Levels of a potential that changes its power, bounded by its classical partition function

In the continuum in three dimensions, H = −∇² + V(r) (ħ = 1, mass ½), with V(r) = 30r√(1 + r). Bound the lowest level E for ℓ = 0, 1, 2, 3, 4, 6 and 9, from integrals of the Boltzmann factor e^(−tV). Errors, in brackets, are relative to the kinetic energy.

Bounds are rounded outwards (lower ones down, upper ones up). Errors come from the printed numbers, unless stated otherwise.

Dividing out r^ℓ makes each of these levels a ground state in D = 3 + 2ℓ dimensions. There the classical partition function is Z = cJ/t^(D/2), with J = ∫r^(D−1) e^(−tV) dr and c = 2^(1−D)/Γ(D/2). Golden–Thompson gives e^(−tE) ≤ Z for every t (Symanzik's bound). One can instead bound the kinetic energy by the density's entropy (log-Sobolev), and then use Gibbs' variational principle. That raises the bound to E ≥ (D ln(e/2) − ln Z)/t, which is exact for an oscillator. For comparison, Hardy's inequality gives E ≥ min[V + 0.25(D − 2)²/r²]. From above, ψ = e^(−tV/2) has the energy ⟨V⟩ + 0.25t²⟨V′²⟩, where V′ = 15(2 + 3r)/√(1 + r). Integrals are enclosed in interval arithmetic, and errors are measured from the middle of a validated node count's interval.

For ℓ = 0, D = 3, c = 1/(2√π) and 26.052 < E < 26.053, with a kinetic energy near 9.62.
- Hardy's inequality gives the minimum of V + 0.25/r², at r ≈ 0.24, so E ≥ 12.35 (142%).
- Symanzik, at t = 0.2: J ≈ 0.005106 and ln Z ≈ −4.129, so E ≥ 20.64 (56%).
- Log-Sobolev, at t = 0.16: J ≈ 0.009079, so tE is at least about 0.921 + 3.218, and E ≥ 25.86 (2.0%). Numerically, Gibbs' step causes 80% of the unrounded error.
- The trial state, at t = 0.15: ⟨V⟩ ≈ 16.976 and ⟨V′²⟩ ≈ 1750.2, so E ≤ 26.83 (8.1%).

The log-Sobolev bound in the other sectors:
ℓ | c | t | J | ln Z | lower
1 | 1/(12√π) | 0.17 | 0.001656 | −5.031 | 38.61 (1.2%)
2 | 1/(120√π) | 0.183 | 0.0004863 | −7.045 | 50.23 (0.76%)
3 | 1/(1680√π) | 0.19 | 0.0002413 | −8.855 | 61.14 (0.58%)
4 | 1/(30240√π) | 0.2 | 0.0001364 | −10.937 | 71.56 (0.46%)
6 | 1/(17297280√π) | 0.21 | 0.0001173 | −14.584 | 91.36 (0.33%)
9 | 1/(670442572800√π) | 0.223 | 0.00029964 | −20.1604 | 119.301 (0.21%)

The other two lower bounds, the trial state's upper bound, and the true level with its uncertified kinetic energy:
ℓ | Hardy | Symanzik | trial state | E between | ⟨T⟩
1 | 27.2 (79%) | 30.7 (55%) | 39.40 (4.2%) | 38.780 and 38.781 | 14.6
2 | 39.8 (55%) | 39.8 (55%) | 50.90 (2.7%) | 50.375 and 50.376 | 19.1
3 | 51.3 (42%) | 48.3 (55%) | 61.74 (2.0%) | 61.275 and 61.276 | 23.5
4 | 62.1 (35%) | 56.5 (55%) | 72.13 (1.6%) | 71.688 and 71.689 | 27.7
6 | 82.5 (25%) | 72.0 (55%) | 91.85 (1.0%) | 91.478 and 91.479 | 35.7
9 | 111.0 (18%) | 93.7 (55%) | 119.73 (0.70%) | 119.3995 and 119.3996 | 47.1

Hardy beats Symanzik for ℓ = 3, 4, 6 and 9, but never beats log-Sobolev here.